The saturation field of the spin-(1, ½) Heisenberg comb with single-ion anisotropy and biquadratic exchange

Each cell n ∈ ℤ has spins aₙ and bₙ of lengths 1 and ½ (ħ = 1), and

H = H₀ − h Sᶻ_total, with H₀ = Σₙ [aₙ·aₙ₊₁ − 0.75 aₙ·bₙ + (aᶻₙ)² − (aₙ·aₙ₊₁)²].

Bracket h_sat, the least h at which the polarized state is a ground state.

Bounds and percentage ranges are rounded outwards (lower ends down, upper ends up), but values after ≈ are rounded to the nearest. Excesses come from the printed numbers.

The polarized state has ⟨H₀⟩ = 2 × 1 − 0.75 × 1/2 − 1 = 0.625 per cell. A magnon (one spin lowered by a step) of momentum k costs an eigenvalue of h + T, where the Hermitian matrix T has

T_aa = −2.625 + 2 cos k, T_bb = 0.75, T_ab = −0.375√2.

With u = cos k, det(h + T) = h² + 2uh − 1.875h + 1.5u − 2.25. This is h² + 0.125h − 0.75 at k = 0 and h² − 3.875h − 3.75 at k = π. Over all k, the largest root in h occurs at k = π. Below it a magnon lowers the energy, so h_sat ≥ h₁ = (31 + √1921)/16 ≈ 4.67683.

N magnons that change H₀ by E prove h_sat ≥ −E/N. A site named twice is lowered twice. On Bloch sums of the magnon pairs a₁a₁, a₁a₂, a₁a₃ and a₁a₄ with momentum 0, H₀ changes by [[−7.25, 4, 0, 0], [4, −5.25, 2, 0], [0, 2, −5.25, 2], [0, 0, 2, −5.25]], with lowest level at most −10.7141, so h_sat ≥ 5.3570, above h₁. Each row below limits the span from the first magnon to the last, in sites ordered a₁, b₁, a₂, …, which cramps the larger N.

N | greatest span | states | momentum | mean span | h_sat ≥ | above h₁?
2 | 48 | 97 | 0 | 1.2 | 5.3926 | yes
3 | 24 | 600 | π | 9.8 | 5.1540 | yes
4 | 12 | 644 | 0 | 8.3 | 5.2011 | yes
5 | 8 | 404 | π | 7.4 | 4.2491 | no
6 | 6 | 144 | 0 | 5.4 | 2.9302 | no

The two magnons favour a₁a₁ (51%), a₁a₂ (39%) and a₁a₃ (7.4%), with the rest spread over other configurations.

From above, H is the sum of the translates of

K = a₁·a₂ − (3/4) a₁·b₁ + (1/2) [(aᶻ₁)² + (aᶻ₂)²] − (a₁·a₂)² − h[(1/2) (aᶻ₁ + aᶻ₂) + bᶻ₁],

whose polarized state lies below all its states with 1, 2, 3 and 4 magnons beyond h ≈ 4.703, 6.042, 3.043 and 0.950 respectively (no larger number needs more than the highest of these), so h_sat ≤ 6.042. Longer runs of sites, and added terms that cancel between translates, give these upper bounds:

best cluster tried of each length | equal shares | best terms added | excess over 5.3926 | time
a₁b₁a₂ | 6.042 | 6.026 | 12% | 0.03 s
a₁…b₂ | 6.023 | 6.023 | 12% | 0.04 s
a₁…a₃ | 6.434 | 5.656 | 4.9% | 0.08 s
b₁…a₄ | 6.445 | 5.655 | 4.9% | 0.1 s
a₁…a₄ | 6.368 | 5.513 | 2.2% | 0.9 s

So 5.3926 ≤ h_sat ≤ 5.513, which exceeds h₁ by 15.3 to 17.9%. The lower bound comes from the row with N = 2 and greatest span 48, and the upper from the row a₁…a₄, by separate certificates that are not printed.

With coupling g on (aₙ·aₙ₊₁)², and 2, 3 and 4 magnons kept within spans of only 32, 16 and 10 sites, which can understate or hide their binding:

g | h₁ | reached at | from 2 to 4 magnons | best upper bound on b₁…a₄
−0.25 | (31 + √1921)/16 ≈ 4.6768 | k = π | not needed | 4.6769
−0.5 | (31 + √1921)/16 ≈ 4.6768 | k = π | not needed | 4.6769
−1.5 | (31 + √1921)/16 ≈ 4.6768 | k = π | 6.5164 (N = 2) | 6.7993
−2 | (31 + √1921)/16 ≈ 4.6768 | k = π | 7.7059 (N = 2) | 7.9838
−3 | (31 + √1921)/16 ≈ 4.6768 | k = π | 10.1460 (N = 2) | 10.4082